The order of the low levels of He₂H₂⁴⁺ (cis chain, R = 1.5 bohr)

Two electrons move in the continuum around fixed nuclei: He(1), H(1), H(2) and He(2) form a chain with bonds R, bond angles of 120° and a dihedral angle of 0°, where R = 1.5. In atomic units Ĥ = h₁ + h₂ + 1/r₁₂, with h = −∇²/2 − 2/r_He(1) − 1/r_H(1) − 1/r_H(2) − 2/r_He(2). Energies omit the nuclear repulsion, 1/1.5 + 2·2/1.5 + 2·2/2.598 + 4/3 ≈ 6.206. The point group is C2v, with He(1) at (0, −1.50, 0.43), H(1) at (0, −0.75, −0.87), H(2) at (0, 0.75, −0.87) and He(2) at (0, 1.50, 0.43). Levels are numbered 1¹A₁, 2¹A₁, … in each sector. How much of their order can be proved?

Bounds are rounded outwards (lower ones down, upper ones up). Gaps come from the printed numbers.

The states of h below −0.88 are counted by the eigenvalues above 1 of its Birman–Schwinger kernel. Expanding that in 2024 Sturmians, with a bound on the rest, shows that eigenvalue number 28 is at most 0.978, so there are only 27: 11×a₁ + 7×b₂ + 6×b₁ + 3×a₂. Gaussian orbitals |i⟩ approximate those, and 4×a₁ + 4×b₂ + b₁ + a₂ more allow for correlation. Bounds on their residuals prove h ≥ Σ eᵢ|i⟩⟨i| − 0.88(1 − P), where P projects on all 37. These are the main ones used below, with their radius about the centre of charge, their mean inverse distance from each kind of centre (which shows where they sit) and their e:

orbital | √⟨r²⟩ | ⟨1/r_He(1)⟩ | ⟨1/r_H(1)⟩ | e
1a₁ | 1.54 | 1.03 | 0.68 | −3.894
1b₂ | 1.68 | 1.18 | 0.58 | −3.727
2a₁ | 1.57 | 0.71 | 0.95 | −2.914
2b₂ | 1.88 | 0.60 | 0.89 | −2.206
1b₁ | 1.9 | 0.50 | 0.56 | −2.170
3a₁ | 1.9 | 0.60 | 0.54 | −2.161
4a₁ | 2.7 | 0.44 | 0.43 | −1.750

Without repulsion a configuration has its bare energy, the sum of its e. A state with an electron outside P is only known to lie above −3.894 − 0.88 = −4.774, a ceiling on every bound from these orbitals. Bazley's projection restores part of the repulsion: by Cauchy–Schwarz, 1/r₁₂ is at least the operator that is (Q r₁₂ Q)⁻¹ on a set Q of configurations and 0 elsewhere, so that replacement lowers every level. Here Q holds all 1369 products, and the true Ĥ in the same space gives upper bounds (15 s). Each gap is relative to the level's distance below the one-electron ion at −3.892.

level | leading configuration (uncertified) | its bare energy | lower | upper | gap
1¹A₁ | (1a₁)² 72% | −3.894 − 3.894 = −7.788 | −7.287 | −7.276 | 0.33%
1³B₂ | 1a₁ 1b₂ over 99% | −3.894 − 3.727 = −7.621 | −7.247 | −7.239 | 0.24%
1¹B₂ | 1a₁ 1b₂ 86% | −3.894 − 3.727 = −7.621 | −6.694 | −6.633 | 2.2%
2¹A₁ | (1b₂)² 58% | −3.727 − 3.727 = −7.454 | −6.649 | −6.592 | 2.1%
1³A₁ | 1a₁ 2a₁ 98% | −3.894 − 2.914 = −6.808 | −6.326 | −6.315 | 0.45%
2³B₂ | 1b₂ 2a₁ 96% | −3.727 − 2.914 = −6.641 | −6.171 | −6.160 | 0.49%
3¹A₁ | 1a₁ 2a₁ 73% | −3.894 − 2.914 = −6.808 | −6.126 | −6.073 | 2.4%
2¹B₂ | 1b₂ 2a₁ 70% | −3.727 − 2.914 = −6.641 | −6.044 | −6.004 | 1.9%
1³B₁ | 1a₁ 1b₁ 96% | −3.894 − 2.170 = −6.064 | −5.624 | −5.609 | 0.87%
3³B₂ | 1a₁ 2b₂ 93% | −3.894 − 2.206 = −6.100 | −5.614 | −5.598 | 0.94%
2³A₁ | 1a₁ 3a₁ 89% | −3.894 − 2.161 = −6.055 | −5.588 | −5.570 | 1.1%
1¹B₁ | 1a₁ 1b₁ 92% | −3.894 − 2.170 = −6.064 | −5.581 | −5.556 | 1.5%
4¹A₁ | 1a₁ 3a₁ 87% | −3.894 − 2.161 = −6.055 | −5.508 | −5.460 | 3.1%
3¹B₂ | 1a₁ 2b₂ 75% | −3.894 − 2.206 = −6.100 | −5.489 | −5.432 | 3.7%
1¹A₂ | 1b₂ 1b₁ 81% | −3.727 − 2.170 = −5.897 | −5.476 | −5.462 | 0.89%
1³A₂ | 1b₂ 1b₁ 88% | −3.727 − 2.170 = −5.897 | −5.470 | −5.457 | 0.83%
3³A₁ | 1b₂ 2b₂ 89% | −3.727 − 2.206 = −5.933 | −5.462 | −5.444 | 1.2%
4³B₂ | 1b₂ 3a₁ 92% | −3.727 − 2.161 = −5.888 | −5.411 | −5.391 | 1.3%
4¹B₂ | 1b₂ 3a₁ 81% | −3.727 − 2.161 = −5.888 | −5.375 | −5.342 | 2.3%
5¹A₁ | 1b₂ 2b₂ 80% | −3.727 − 2.206 = −5.933 | −5.370 | −5.327 | 3.0%
4³A₁ | 1a₁ 4a₁ 92% | −3.894 − 1.750 = −5.644 | −5.284 | −5.275 | 0.65%

The same calculation puts every other level at −5.262 or above, so exactly 11·1 + 10·3 = 41 states lie lower, counting each level's spin and spatial degeneracy. The proved order is 1¹A₁ < 1³B₂ < {1¹B₂, 2¹A₁} < 1³A₁ < 2³B₂ < 3¹A₁ < 2¹B₂ < {1³B₁, 3³B₂} < {2³A₁, 1¹B₁} < {4¹A₁, 3¹B₂, 1¹A₂, 1³A₂, 3³A₁} < 4³B₂ < {4¹B₂, 5¹A₁} < 4³A₁, with overlapping enclosures in braces. Repulsion puts 2³B₂ below 3¹A₁, although 1b₂ 2a₁ starts 0.167 above 1a₁ 2a₁.

Separate Temple–Lehmann bounds with correlated Gaussians narrow 1¹A₁ to [−7.2777473, −7.2776941], 1³B₂ to [−7.2403784, −7.2403652], 1¹B₂ to [−6.640754, −6.640629], 2¹A₁ to [−6.59864, −6.59848] and 3¹A₁ to [−6.08025, −6.07982]. That sharpens the order to 1¹A₁ < 1³B₂ < 1¹B₂ < 2¹A₁ < 1³A₁ < 2³B₂ < 3¹A₁ < 2¹B₂ < {1³B₁, 3³B₂} < {2³A₁, 1¹B₁} < {4¹A₁, 3¹B₂, 1¹A₂, 1³A₂, 3³A₁} < 4³B₂ < {4¹B₂, 5¹A₁} < 4³A₁.

Where one configuration makes up at least half of both a triplet and a singlet of the same symmetry, the best of these enclosures test Hund's rule. The means are those of the pure configuration in each spin:

configuration | levels | ⟨r₁₂⟩ | ⟨1/r₁₂⟩ | singlet − triplet | lower level
1a₁ 1b₂ | 1³B₂, 1¹B₂ | 2.81, 1.19 | 0.384, 1.15 | [0.5996112, 0.5997494] | triplet
1a₁ 2a₁ | 1³A₁, 3¹A₁ | 2.23, 1.89 | 0.511, 0.770 | [0.23475, 0.24618] | triplet
1b₂ 2a₁ | 2³B₂, 2¹B₂ | 2.34, 2.02 | 0.498, 0.714 | [0.116, 0.167] | triplet
1a₁ 1b₁ | 1³B₁, 1¹B₁ | 2.40, 2.20 | 0.483, 0.575 | [0.028, 0.068] | triplet
1a₁ 2b₂ | 3³B₂, 3¹B₂ | 2.31, 2.23 | 0.514, 0.646 | [0.109, 0.182] | triplet
1a₁ 3a₁ | 2³A₁, 4¹A₁ | 2.27, 2.11 | 0.518, 0.650 | [0.062, 0.128] | triplet
1b₂ 1b₁ | 1³A₂, 1¹A₂ | 2.41, 2.38 | 0.483, 0.528 | [−0.019, 0.008] | undecided
1b₂ 2b₂ | 3³A₁, 5¹A₁ | 2.48, 2.27 | 0.487, 0.631 | [0.074, 0.135] | triplet
1b₂ 3a₁ | 4³B₂, 4¹B₂ | 2.35, 2.16 | 0.520, 0.617 | [0.016, 0.069] | triplet